Testing six moments of two qubits

X, Y, Z are Pauli matrices. Does any state have these means?
  (a) ⟨Z₁⟩ = 0, ⟨Z₂⟩ = 0.6, ⟨X₁X₂⟩ = 0.1, ⟨X₁Z₂⟩ = −1, ⟨Y₁Y₂⟩ = 0.4, ⟨Z₁Z₂⟩ = 0.2
  (b) ⟨Z₁⟩ = 0.1, ⟨Z₂⟩ = −0.6, ⟨X₁X₂⟩ = 0, ⟨X₁Z₂⟩ = −0.8, ⟨Y₁Y₂⟩ = −0.8, ⟨Z₁Z₂⟩ = 0.2
  (c) ⟨Z₁⟩ = −0.2, ⟨Z₂⟩ = 0.6, ⟨X₁X₂⟩ = −0.8, ⟨X₁Z₂⟩ = −0.6, ⟨Y₁Y₂⟩ = 0, ⟨Z₁Z₂⟩ = 0
  (d) ⟨Z₁⟩ = −0.3, ⟨Z₂⟩ = −0.8, ⟨X₁X₂⟩ = 0, ⟨X₁Z₂⟩ = −0.7, ⟨Y₁Y₂⟩ = 0.3, ⟨Z₁Z₂⟩ = −0.2

(a) For A = x₁ + x₂·iY₁ + x₃·Z₂ + x₄·Z₁Z₂ + x₅·Y₁Y₂ with real x, every state has ⟨A†A⟩ = xᵀMx ≥ 0. Here Mᵢⱼ is the real part of ⟨Oᵢ†Oⱼ⟩, for the operators O in A:
  M₁₁ = 1; M₁₂ = 0; M₁₃ = ⟨Z₂⟩; M₁₄ = ⟨Z₁Z₂⟩; M₁₅ = ⟨Y₁Y₂⟩
  M₂₂ = 1; M₂₃ = 0; M₂₄ = ⟨X₁Z₂⟩; M₂₅ = 0
  M₃₃ = 1; M₃₄ = ⟨Z₁⟩; M₃₅ = 0
  M₄₄ = 1; M₄₅ = −⟨X₁X₂⟩
  M₅₅ = 1
With the given numbers, M = [[1, 0, 0.6, 0.2, 0.4], [0, 1, 0, −1, 0], [0.6, 0, 1, 0, 0], [0.2, −1, 0, 1, −0.1], [0.4, 0, 0, −0.1, 1]]. No principal 2 × 2 minor is negative. Completing squares,
  10xᵀMx = 10(x₂ − x₄)² + (2/5)(3x₁ + 5x₃)² + (1/10)(4x₁ − x₄ + 10x₅)² + (6/5)(2x₁ + x₄)² − (13/10)x₄².

The squared forms are independent, so a negative coefficient makes xᵀMx negative for some x, and no state has these means. For example, A = 1 − 2iY₁ − Z₂ − 2Z₁Z₂ − Y₁Y₂ demands 11 − 2⟨Z₂⟩ − 4⟨Z₁Z₂⟩ − 2⟨Y₁Y₂⟩ + 8⟨X₁Z₂⟩ + 4⟨Z₁⟩ − 4⟨X₁X₂⟩ ≥ 0, but 11 − 2·0.6 − 4·0.2 − 2·0.4 + 8·(−1) − 4·0.1 = −0.2.

(b) With the given numbers, M = [[1, 0, −0.6, 0.2, −0.8], [0, 1, 0, −0.8, 0], [−0.6, 0, 1, 0.1, 0], [0.2, −0.8, 0.1, 1, 0], [−0.8, 0, 0, 0, 1]]. Completing squares,
  10xᵀMx = (2/5)(5x₂ − 4x₄)² + (2/5)(−4x₁ + 5x₅)² + (2/45)(9x₁ − 15x₃ + 5x₄)² + (1/5040)(195x₃ + 112x₄)² − (845/112)x₃².

No state has these means: A = 2 − iY₁ + Z₂ − Z₁Z₂ + Y₁Y₂ demands 8 + 4⟨Z₂⟩ − 4⟨Z₁Z₂⟩ + 4⟨Y₁Y₂⟩ + 2⟨X₁Z₂⟩ − 2⟨Z₁⟩ + 2⟨X₁X₂⟩ ≥ 0, but 8 + 4·(−0.6) − 4·0.2 + 4·(−0.8) + 2·(−0.8) − 2·0.1 = −0.2.

(c) With the given numbers, M = [[1, 0, 0.6, 0, 0], [0, 1, 0, −0.6, 0], [0.6, 0, 1, −0.2, 0], [0, −0.6, −0.2, 1, 0.8], [0, 0, 0, 0.8, 1]]. Completing squares,
  5xᵀMx = (1/5)(5x₁ + 3x₃)² + (1/5)(5x₂ − 3x₄)² + (1/5)(4x₄ + 5x₅)² + (1/80)(16x₃ − 5x₄)² − (5/16)x₄².

No state has these means: A = 1 − 2iY₁ − Z₂ − 3Z₁Z₂ + 2Y₁Y₂ demands 19 − 2⟨Z₂⟩ − 6⟨Z₁Z₂⟩ + 4⟨Y₁Y₂⟩ + 12⟨X₁Z₂⟩ + 6⟨Z₁⟩ + 12⟨X₁X₂⟩ ≥ 0, but 19 − 2·0.6 + 12·(−0.6) + 6·(−0.2) + 12·(−0.8) = −0.2.

(d) With the given numbers, M = [[1, 0, −0.8, −0.2, 0.3], [0, 1, 0, −0.7, 0], [−0.8, 0, 1, −0.3, 0], [−0.2, −0.7, −0.3, 1, 0], [0.3, 0, 0, 0, 1]]. Completing squares,
  10xᵀMx = (1/10)(10x₂ − 7x₄)² + (1/10)(3x₁ + 10x₅)² + (1/10)(−8x₁ + 10x₃ − 3x₄)² + (1/105)(−22x₁ + 21x₄)² − (401/210)x₁².

No state has these means: A = 2 + iY₁ + 2Z₂ + 2Z₁Z₂ − Y₁Y₂ demands 14 + 8⟨Z₂⟩ + 8⟨Z₁Z₂⟩ − 4⟨Y₁Y₂⟩ + 4⟨X₁Z₂⟩ + 8⟨Z₁⟩ + 4⟨X₁X₂⟩ ≥ 0, but 14 + 8·(−0.8) + 8·(−0.2) − 4·0.3 + 4·(−0.7) + 8·(−0.3) = −0.4.